Handy–Bessis bounds for a superconducting island with Josephson energy −20 cos φ − 2.4 cos 2φ + 0.4 sin 2φ

A superconducting island has H = 4n² + V in units of its charging energy e²/2C, with V = −20 cos φ − 2.4 cos 2φ + 0.4 sin 2φ. The phase φ has period 2π, and n = −i d/dφ counts Cooper pairs, with no cut-off. V has a local minimum of −22.4 at φ ≈ −0.0270; a local maximum of 17.6 at φ ≈ −3.07. Bound the lowest level, E₀.

Bounds, including derived ones, are rounded outwards (lower ones down, upper ones up). Widths come from the printed numbers.

The lowest state has no node, so cₜ = ∫ψ cos tφ dφ and sₜ = ∫ψ sin tφ dφ are the moments of a positive measure. For a test function h, (H − E)h = R with
  R = −4h″ + (−20 cos φ − 2.4 cos 2φ + 0.4 sin 2φ − E)h.
At E = E₀, ∫Rψ dφ = 0. Taking h = cos tφ and sin tφ gives
  −1.2cₜ₊₂ − 10cₜ₊₁ + [4t² − E]cₜ − 10cₜ₋₁ − 1.2cₜ₋₂ + 0.2sₜ₊₂ − 0.2sₜ₋₂ = 0
  −0.2cₜ₊₂ + 0.2cₜ₋₂ − 1.2sₜ₊₂ − 10sₜ₊₁ + [4t² − E]sₜ − 10sₜ₋₁ − 1.2sₜ₋₂ = 0
With c₀ = 1, in terms of E, c₁, s₁ and c₂,
  s₂ = 2.5E + 50c₁ + 6c₂
  s₃ = (50 − 750E − 15008c₁ + 5Ec₁ + 155s₁ − 30Es₁ − 1750c₂)/37
  c₃ = (−300 − 125E − 2415c₁ − 30Ec₁ + 32s₁ − 5Es₁ − 600c₂)/37
  s₄ = (−29556 + 263150E − 2775E² + 5271500c₁ − 58500Ec₁ − 56000s₁ + 8750Es₁ + 598600c₂ − 6475Ec₂)/1369
  c₄ = (172410 + 164800E − 925E² + 3223600c₁ − 1000Ec₁ − 38400s₁ + 6000Es₁ + 606040c₂ − 4440Ec₂)/2738

Their Toeplitz matrix must be positive. Where that fails, some h has R > 0, which the integral above forbids at E₀. At E = −18,
  h = 2 + cos 2φ
  h″ = −4 cos 2φ
  R = 34.8 − 50 cos φ + 29.2 cos 2φ + 0.8 sin 2φ − 10 cos 3φ − 1.2 cos 4φ + 0.2 sin 4φ
R is positive, with minimum 2.6 at φ ≈ −1.38. As h > 0 too, the local energy E + R/h exceeds E, and E₀ > −18 (Barta).
At E = −15.35,
  h = 25.5 + 31.7 cos φ − 0.6 sin φ + 15 cos 2φ − 0.2 sin 2φ + 3 cos 3φ − 0.5 sin 3φ + cos 4φ
  h″ = −31.7 cos φ + 0.6 sin φ − 60 cos 2φ + 0.8 sin 2φ − 27 cos 3φ + 4.5 sin 3φ − 16 cos 4φ
  R = 56.385 − 88.465 cos φ − 3.99 sin φ + 60.85 cos 2φ + 14.73 sin 2φ − 43.87 cos 3φ − 16.615 sin 3φ + 31.39 cos 4φ + 8.24 sin 4φ − 13.5 cos 5φ + 1.2 sin 5φ − 1.2 cos 6φ + 0.2 sin 6φ
R is positive, with minimum 0.29 at φ ≈ 0.912. Also h > 0, so E₀ > −15.35.
At E = −10,
  h = −0.4 − 2 cos φ − cos 2φ
  h″ = 2 cos φ + 4 cos 2φ
  R = 17.2 − 7.6 cos φ − 0.4 sin φ − 5.04 cos 2φ − 0.16 sin 2φ + 12.4 cos 3φ − 0.4 sin 3φ + 1.2 cos 4φ − 0.2 sin 4φ
R is positive, with minimum 0.73 at φ ≈ 0.869. Here h changes sign at φ ≈ ±1.33. Kept only where h < 0, so that hR < 0, the test function is a trial state of energy below E, so E₀ < −10.
At E = −15.05,
  h = −19.7 − 34 cos φ + 2 sin φ − 13 cos 2φ − 0.2 sin 2φ − 3 cos 3φ + 0.7 sin 3φ − cos 4φ
  h″ = 34 cos φ − 2 sin φ + 52 cos 2φ + 0.8 sin 2φ + 27 cos 3φ − 6.3 sin 3φ + 16 cos 4φ
  R = 59.075 − 78.76 cos φ + 35.46 sin φ + 14.83 cos 2φ − 40.89 sin 2φ + 27.25 cos 3φ + 28.535 sin 3φ − 33.41 cos 4φ − 9.36 sin 4φ + 13.46 cos 5φ − 1.44 sin 5φ + 1.2 cos 6φ − 0.2 sin 6φ
R is positive, with minimum 0.082 at φ ≈ −0.545. Here h changes sign at φ ≈ −2.17 and 1.87, so E₀ < −15.05.
The table has the best bounds found as more moments are used, each with an exactly checked h. Diagonalization guides the search for E. The interval's width is relative to the first excitation energy, E₁ − E₀ ≈ 13.3.

moments up to | matrix size | E₀ | width | seconds
harmonic 2 | 3 | [−22.5, 17.8] | 3.0 | 0.02
harmonic 4 | 5 | [−16.9, −11.1] | 0.44 | 0.02
harmonic 6 | 7 | [−15.32, −15.09] | 0.017 | 0.03
harmonic 8 | 9 | [−15.2156, −15.2117] | 2.9×10⁻⁴ | 0.04
harmonic 10 | 11 | [−15.213708, −15.213673] | 2.6×10⁻⁶ | 0.06
harmonic 12 | 13 | [−15.2136910, −15.2136908] | 1.5×10⁻⁸ | 0.08

Let E* be the lowest level for V = −20 cos φ − 1.2 cos 2φ + 0.4 sin 2φ. With test functions h,
  R = −4h″ + (−20 cos φ − 1.2 cos 2φ + 0.4 sin 2φ − E)h
  −0.6cₜ₊₂ − 10cₜ₊₁ + [4t² − E]cₜ − 10cₜ₋₁ − 0.6cₜ₋₂ + 0.2sₜ₊₂ − 0.2sₜ₋₂ = 0
  −0.2cₜ₊₂ + 0.2cₜ₋₂ − 0.6sₜ₊₂ − 10sₜ₊₁ + [4t² − E]sₜ − 10sₜ₋₁ − 0.6sₜ₋₂ = 0
  s₂ = 2.5E + 50c₁ + 3c₂
  s₃ = 5 − 37.5E − 751.4c₁ + 0.5Ec₁ + 6.8s₁ − 1.5Es₁ − 40c₂
  c₃ = −15 − 12.5E − 244.8c₁ − 1.5Ec₁ + 2.6s₁ − 0.5Es₁ − 30c₂
At E = −16.6,
  h = 2.2 + cos 2φ
  h″ = −4 cos 2φ
  R = 35.92 − 54 cos φ + 29.96 cos 2φ + 0.88 sin 2φ − 10 cos 3φ − 0.6 cos 4φ + 0.2 sin 4φ
R is positive, with minimum 1.2 at φ ≈ −0.0753. Also h > 0, so E* > −16.6.
At E = −10,
  h = −0.4 − 2 cos φ − cos 2φ
  h″ = 2 cos φ + 4 cos 2φ
  R = 16.6 − 8.8 cos φ − 0.4 sin φ − 5.52 cos 2φ − 0.16 sin 2φ + 11.2 cos 3φ − 0.4 sin 3φ + 0.6 cos 4φ − 0.2 sin 4φ
R is positive, with minimum 0.99 at φ ≈ 0.840. Here h changes sign at φ ≈ ±1.33, so E* < −10.
Moments up to harmonic 12 put E* in [−14.5632348, −14.5632347], and E* − E₀ in [0.6504560, 0.6504563].